Freezing one spin at a time: a lower bound for a 16-site piece of the square lattice in the attractive Hubbard model

The sites, with one orbital each, lie on a square grid:

 1   2   3   4
 5   6       7   8   9  10
    11  12  13  14  15  16

The 20 nearest-neighbour bonds are 1–2–3–4, 5–6, 7–8–9–10, 11–12–13–14–15–16, 1–5, 2–6, 4–7, 6–11, 7–13, 8–14, 9–15 and 10–16. The Hamiltonian is H = −t Σ hᵢⱼ + U Σ nᵢ↑nᵢ↓, where hᵢⱼ = Σσ (c†ᵢσ cⱼσ + h.c.) hops along a bond. Here t = 1 and U = −2, so energies are in units of t.

We bound E₀, the lowest energy of this finite lattice model with 14 electrons, from below using only 16×16 matrices.

Bounds are rounded outwards (lower ones down, upper ones up), unless marked “about”. Gaps and percentages come from the printed numbers.

The one-electron levels are ±2.703, ±2.313, ±1.854, ±1.490, ±1, ±0.657, ±0.466 and ±0.189, so 14 free electrons close a shell below a gap of 0.277. Minimizing the one-body part and the interaction separately gives about −34.97. From above, the best determinant found gives −27.215 and a matrix-product state of bond dimension 200 gives E₀ ≤ −28.272, a correlation energy of 1.057.

Every multiplet has a state with seven electrons of each spin. Write H = H↑ + H↓, where H↑ has the up spins' one-body terms and half of the interaction. The down electrons don't move in H↑ (a Falicov–Kimball model), so its minimum is found by freezing them on seven sites, lowering those by 1, and filling the lowest seven levels. H↓ has the same minimum. There are 11,440 patterns, in 5,720 symmetry classes, and all were bounded in interval arithmetic in 0.4 s. These are the lowest eight and the highest two. A bond is cut if just one of its ends holds a frozen electron.

frozen on | equivalent patterns | bonds cut | moving electrons there | energy ≥
{1, 3, 8, 10, 11, 13, 15} | 2 | 17 | 4.67 | −14.4834
{1, 4, 8, 10, 11, 13, 15} | 2 | 17 | 4.69 | −14.4610
{1, 3, 6, 7, 10, 12, 14} | 2 | 17 | 4.74 | −14.4605
{3, 5, 8, 10, 11, 13, 15} | 2 | 17 | 4.68 | −14.4595
{1, 3, 6, 8, 10, 13, 15} | 2 | 18 | 4.69 | −14.4494
{1, 4, 6, 8, 10, 13, 15} | 2 | 18 | 4.71 | −14.4282
{2, 4, 8, 10, 11, 13, 15} | 2 | 18 | 4.76 | −14.4280
{1, 3, 6, 7, 10, 12, 15} | 2 | 17 | 4.73 | −14.4192
{1, 4, 5, 7, 9, 13, 15} | 2 | 10 | 3.91 | −13.8563
{1, 4, 5, 6, 7, 9, 15} | 2 | 10 | 3.98 | −13.8545

With {1, 3, 8, 10, 11, 13, 15} frozen, the filled levels are −3.232, −2.709, −2.365, −2.028, −1.618, −1.332 and −1.200, and the next is −0.406. Before rounding, the filled levels add up to the table's first energy, so E₀ ≥ 2×(−14.4834) = −28.9668. That closes 90% of the distance from −34.97 to the upper bound and leaves 66% of the correlation energy.

Nothing yet makes the frozen and the moving electrons share one density, as the two spins do at Sᶻ = 0 in any multiplet. Adding Σ wᵢ(nᵢ↑ − nᵢ↓) to H↑ and subtracting it from H↓ leaves H unchanged, and keeps the halves mirror images. A moving electron now pays wᵢ and a frozen one −wᵢ. The table gives mean densities per spin and site for the pattern above, each rounded on its own, and tuned values of w, with w₁ = 0.

equivalent sites | frozen | moving | trial state | w
1, 5 | 1/2 | 0.41 | 0.41 | 0
2, 6 | 0 | 0.27 | 0.37 | 0.05
3, 11 | 1 | 0.64 | 0.51 | −0.01
4, 12 | 0 | 0.26 | 0.38 | 0.02
7, 13 | 1/2 | 0.47 | 0.48 | −0.03
8, 14 | 1/2 | 0.48 | 0.50 | −0.05
9, 15 | 1/2 | 0.48 | 0.41 | 0
10, 16 | 1/2 | 0.49 | 0.44 | −0.09

lowest patterns now | bonds cut | filled levels' sum ≥ | Σw over the pattern | energy ≥
{2, 4, 8, 10, 11, 13, 15} | 18 | −14.5490 | −0.11 | −14.4390
{1, 4, 6, 8, 10, 13, 15} | 18 | −14.5386 | −0.1 | −14.4386
{2, 4, 5, 6, 8, 11, 13} | 12 | −14.4084 | 0.03 | −14.4384
{1, 3, 6, 7, 10, 12, 15} | 17 | −14.4980 | −0.06 | −14.4380
{1, 3, 6, 8, 10, 13, 15} | 18 | −14.5675 | −0.13 | −14.4375
{1, 3, 6, 7, 10, 12, 14} | 17 | −14.5468 | −0.11 | −14.4368

So E₀ ≥ 2×(−14.4390) = −28.8780, and the gap shrinks by 13%, to 57% of the correlation energy. For other U and electron numbers N the same steps give:

U | N | a lowest pattern at w = 0 | bonds cut | E₀ ≥ | with tuned w | E₀ ≤ (determinant)
−4 | 14 | {2, 4, 8, 10, 11, 13, 15} | 18 | −39.316 | −39.268 | −36.105
0.5 | 14 | {1, 2, 4, 6, 10, 12, 15} | 13 | −19.637 | −19.549 | −19.426
2 | 14 | {1, 2, 4, 6, 10, 12, 15} | 13 | −16.473 | −16.362 | −14.887
4 | 14 | {1, 2, 4, 5, 10, 11, 15} | 12 | −13.728 | −13.632 | −10.460
8 | 14 | {1, 3, 9, 10, 12, 14, 16} | 12 | −11.145 | −10.868 | −6.849
16 | 14 | {3, 4, 7, 10, 11, 12, 16} | 7 | −9.583 | −9.147 | −5.507
−2 | 8 | {4, 6, 9, 13} | 11 | −19.856 | −19.650 | −18.854
−2 | 10 | {2, 4, 10, 12, 14} | 12 | −23.178 | −23.089 | −21.932
−2 | 12 | {3, 5, 7, 10, 12, 14} | 14 | −26.221 | −26.111 | −24.665
−2 | 16 | {2, 4, 5, 8, 10, 11, 13, 15} | 20 | −31.539 | −31.539 | −29.581
−2 | 18 | {1, 2, 4, 6, 8, 10, 12, 13, 15} | 17 | −32.967 | −32.878 | −31.215
−2 | 20 | {2, 3, 5, 6, 7, 9, 10, 12, 14, 15} | 14 | −34.221 | −34.111 | −32.665